Temple's bound for BeHe₂H₄¹¹⁺ as a piece of the diamond lattice

Nuclei 1–7, of charges 2, 1, 1, 4, 1, 1, 2, are fixed at (0,0,1), (0,4,1), (1,1,2), (1,3,0), (2,2,1), (3,3,2) and (4,4,1), in units of 0.6/√3. An electron in ℝ³, at distances r₁, …, r₇ from them, has H = −½Δ − 2/r₁ − 1/r₂ − 1/r₃ − 4/r₄ − 1/r₅ − 1/r₆ − 2/r₇ in atomic units. We enclose its ground energy E from a trial function's mean ⟨H⟩ and variance σ².

Bounds are rounded outwards (lower ones down, upper ones up), and gaps come from the printed numbers. Each basis's ⟨H⟩ and Eckart's numerator are rounded up, and ρ and Eckart's denominator down.

The point group Cs makes the sites within {1,7} and {3,6} equivalent. The distances, which the sums use unrounded, are
site | to 1 | to 2 | to 3 | to 4 | to 5 | to 6 | to 7 | others' charge/distance, summed | ⟨H⟩ in its 1s orbital
1 | 0 | 1.39 | 0.6 | 1.15 | 0.980 | 1.51 | 1.96 | 8.57 | −10.0
2 | 1.39 | 0 | 1.15 | 0.6 | 0.980 | 1.15 | 1.39 | 12.3 | −8.51
3 | 0.6 | 1.15 | 0 | 0.980 | 0.6 | 0.980 | 1.51 | 12.3 | −8.61
4 | 1.15 | 0.6 | 0.980 | 0 | 0.6 | 0.980 | 1.15 | 8.86 | −16.8
5 | 0.980 | 0.980 | 0.6 | 0.6 | 0 | 0.6 | 0.980 | 15.1 | −9.36

The ground state has no node, so the group leaves it unchanged, and all trial functions below are invariant too. If ρ is at most the next level of that symmetry, then ⟨(H−E)(H−ρ)⟩ ≥ 0, so E ≥ ⟨H⟩ − σ²/(ρ − ⟨H⟩) once ⟨H⟩ < ρ. Birman–Schwinger with N Sturmian shells on each of the 7 sites and a bounded tail certifies these floors under the first three such levels:
N | lowest | second | third | time
2 | −22.6 | −15.0 | −13.3 | 30 ms
4 | −18.0 | −12.1 | −9.70 | 40 ms
6 | −17.4 | −11.7 | −9.52 | 0.1 s
8 | −17.2 | −11.7 | −9.49 | 0.6 s
10 | −17.10 | −11.58 | −9.478 | 2.9 s
So take ρ = −11.6.

As a first trial function u, add up
e^(−15r₂²);
3e^(−2r₄²) + 10e^(−15r₄²);
e^(−2r₅²) + e^(−15r₅²).
With T = −½Δ and V = T − H, normalized u has ⟨T⟩ = 6.78, ⟨V⟩ = 23.22, ‖Tu‖² = 164.3, 2⟨Tu,Vu⟩ = 536.1 and ⟨V²⟩ = 720.3. So ⟨H⟩ is in [−16.44, −16.43] and σ² = ‖Hu‖² − ⟨H⟩² ≈ 164.3 − 536.1 + 720.3 − 270.0, from unrounded integrals, is at most 78.5, which gives E ≥ −16.44 − 78.5/4.83 ≥ −32.7.

Now give each site Gaussians with exponents 0.4×2.5ʲ, j = 0–31 for s, 1–10 for p, 1–6 for d and 2–4 for f, and keep their combinations of that symmetry; the interval integrals take 19 s. Temple uses the Ritz vector, and Lehmann's bound is Temple's maximized over the basis, which grows in j or in angular momentum, whichever gives the smaller σ². The split is the percentage of σ² within 0.03 of a site, from 0.03 to 0.3, and beyond 0.3 (uncertified).
basis | size | ⟨H⟩ | σ² ≤ | split | Temple | Lehmann | its gap/(−E)
s, j≤3 | 20 | −16.28 | 64.9 | 39/53/8 | −30.2 | −21.4 | 30%
s, j≤6 | 35 | −16.92 | 46.1 | 85/13/2 | −25.6 | −19.7 | 16%
s, j≤10 | 55 | −16.94 | 10.2 | 88/5/7 | −18.9 | −18.3 | 8.0%
s, j≤15 | 80 | −16.943 | 2.15 | 43/22/35 | −17.35 | −17.32 | 2.2%
sp, j≤15 | 200 | −17.021 | 0.946 | 96/1/3 | −17.20 | −17.15 | 0.76%
sp, j≤20 | 225 | −17.0211 | 0.128 | 73/9/18 | −17.045 | −17.044 | 0.13%
sp, j≤25 | 250 | −17.02110 | 0.0448 | 22/27/51 | −17.0294 | −17.0286 | 0.044%
spd, j≤25 | 364 | −17.02187 | 0.0138 | 70/11/19 | −17.0245 | −17.0242 | 0.014%
spd, j≤31 | 394 | −17.021870 | 0.00497 | 18/31/51 | −17.02279 | −17.02261 | 0.0043%
spdf, j≤31 | 472 | −17.021917 | 0.00131 | 50/19/31 | −17.02216 | −17.02214 | 0.0013%
In the last row Temple's bound is 0.00131/5.42 ≈ 0.00024 under ⟨H⟩, and beats the Sturmian floor −17.10.

Raising the top exponent from 372529 to 3.6×10⁷ divides σ² by 7.4 and lifts Temple's bound by 0.16, while the unrounded ⟨H⟩ moves by 9×10⁻⁸. A missing cusp costs variance in proportion to (charge × ψ)² at the site. The best ψ has |ψ| = 0.13 at {1,7}, |ψ| = 0.51 at {2}, |ψ| = 0.22 at {3,6}, |ψ| = 4.4 at {4} and |ψ| = 0.78 at {5}, which, counting every site, predicts shares of <1%, <1%, <1%, 100% and <1%; within 0.03 of the sites, the row sp, j≤15 has <1%, <1%, <1%, 100% and <1%. In the row s, j≤6, Lehmann's vector cuts Temple's error, measured from −17.021917, 3.2-fold although only 38% of it is the wanted state; 60% is the last row's second Ritz state, at −11.5.

Leaving out some of the 472 functions moves the two unrounded bounds as follows:
left out | ⟨H⟩ rises by | Lehmann falls by
j>10 | 8.6×10⁻⁵ | 0.39
exponents up to 1 | 8.7×10⁻⁵ | 0.00028
p | 0.0021 | 0.018
d | 0.00023 | 0.0021
f | 4.6×10⁻⁵ | 0.00047
those on {1,7} | 0.00058 | 0.0016
those on {2} | 0.0015 | 0.025
those on {3,6} | 0.00041 | 0.0025
those on {4} | 0.68 | 0.53
those on {5} | 0.0026 | 0.021

With ρ = −15 from N = 2, Temple's last gap would be 0.00065 in place of 0.00024. Lehmann's method with two levels under ρ = −9.48 gives E ≥ −17.02208. Its floor for the second level of this symmetry, with the second Ritz value, puts that level in [−11.54079, −11.54058], which is [5.48112, 5.48150] above E. By Eckart's inequality, at most (⟨H⟩ − E)/(ρ − E) ≤ 0.00017/5.42 ≤ 3.2×10⁻⁵ of the last Ritz vector's squared norm lies outside the true state. Altogether −17.02208 ≤ E ≤ −17.021917.